The best order of 6 unequal ions in a linear harmonic trap

6 classical particles move on the x axis: 4 of kind A (charge q = 1, trap energy 1.5x²) and 2 of kind B (charge q = 2, trap energy 2x²). A pair at distance r adds qq′/r. Find the order in the ground state, and enclose its energy E₀.

Bounds, including the cost of other orders, are rounded outwards (lower ones down, upper ones up), and the closest rival's energy down and its slack up. Percentages come from the printed bounds.

Clusters first. Write each trap energy as kx²/2. The k total 20, so Lagrange's identity bounds the trap energy below by Σ_pairs kk′r²/40, and each pair can be minimized alone.
pair | number | energy | best r | minimum
AA | 6 | (9/40)r² + 1/r | 1.305 | 1.1495
AB | 8 | (3/10)r² + 2/r | 1.494 | 2.0083
BB | 1 | (2/5)r² + 4/r | 1.71 | 3.5088
So E₀ ≥ 26.47. The sum of a triple's three such pair energies has the minimum (certified as below) AAA 3.847 (×4), AAB 5.665 (×12), BAB 8.116 (×4). Each pair lies in 4 triples, and dividing the total by 4 gives E₀ ≥ 28.95. The 15 clusters of 4, divided by 6, give 30.79. The 6 clusters of 5, divided by 4, give 32.25.

In a fixed order each pair energy is convex in x′ − x, so it lies above its tangent at trial positions, a constant force qq′/r². The particles then decouple. With G the net force on one from the others, minimizing kx²/2 − Gx gives E ≥ E_trial − Σ (kx − G)²/(2k) for that whole order. Take BAAAAB at −1.52, −0.76, −0.25, 0.25, 0.76, 1.52. For each later particle, a row gives the distance, the pair energy and the force on that particle.
B₁ | 0.76, 2.6316, 3.463 | 1.27, 1.5748, 1.24 | 1.77, 1.1299, 0.638 | 2.28, 0.8772, 0.385 | 3.04, 1.3158, 0.433
A₂ | 0.51, 1.9608, 3.845 | 1.01, 0.9901, 0.98 | 1.52, 0.6579, 0.433 | 2.28, 0.8772, 0.385
A₃ | 0.5, 2, 4 | 1.01, 0.9901, 0.98 | 1.77, 1.1299, 0.638
A₄ | 0.51, 1.9608, 3.845 | 1.27, 1.5748, 1.24
A₅ | 0.76, 2.6316, 3.463
particle | G | kx | slack
B₁ | −6.159 | −6.08 | 0.00078
A₂ | −2.18 | −2.28 | 0.0017
A₃ | −0.533 | −0.75 | 0.0078
A₄ | 0.533 | 0.75 | 0.0078
A₅ | 2.18 | 2.28 | 0.0017
B₆ | 6.159 | 6.08 | 0.00078
The rows' pair energies sum to 7.5293 + 4.486 + 4.12 + 3.5356 + 2.6316, and the trap adds 11.1619. The minimum for BAAAAB is therefore in [33.443, 33.465].

trial for BAAAAB | lower | upper | gap/E₀
equal spacing 0.6 from −1.5, matched to the equilibrium | 26.7 | 34.2 | 22%
equilibrium rounded to 0.1 | 28.5 | 33.8 | 16%
equilibrium rounded to 0.01 | 33.443 | 33.465 | 0.066%
equilibrium rounded to 0.001 | 33.462659 | 33.462670 | 3.3×10⁻⁵%
Measured from the final upper bound, the cluster bounds leave 21%, 13%, 8.0% and 3.6%.

The closest rival, ABAAAB, taken at −1.63, −0.9, −0.24, 0.26, 0.77, 1.54, has the unbalanced forces −0.033, −0.114, 0.217, −0.079, 0.032, −0.064, so it can't go below its energy less its slack, 34.287 − 0.012 = 34.275. Certifying all 9 orders (up to reflection) at their equilibria, in interval arithmetic, took 0.02 s.
rank | order | spacings | E, at least
1 | BAAAAB | 0.77, 0.51, 0.49, 0.51, 0.77 | 33.462668
2 | ABAAAB | 0.73, 0.67, 0.49, 0.51, 0.77 | 34.286
3 | AAAABB | 0.59, 0.51, 0.49, 0.65, 0.93 | 34.59
4 | AABAAB | 0.59, 0.65, 0.64, 0.52, 0.77 | 34.69
5 | AAABAB | 0.59, 0.51, 0.63, 0.66, 0.77 | 34.78
6 | ABAABA | 0.73, 0.67, 0.50, 0.67, 0.73 | 35.12
7 | AABABA | 0.59, 0.65, 0.65, 0.67, 0.73 | 35.55
8 | AAABBA | 0.59, 0.51, 0.63, 0.83, 0.73 | 35.69
9 | AABBAA | 0.59, 0.65, 0.80, 0.65, 0.59 | 36.02
The first equilibrium's energy is at most 33.462669. So 33.462668 ≤ E₀ ≤ 33.462669, and the ground state is BAAAAB. Any inequivalent order costs at least 0.82 more, about 2.5% of E₀.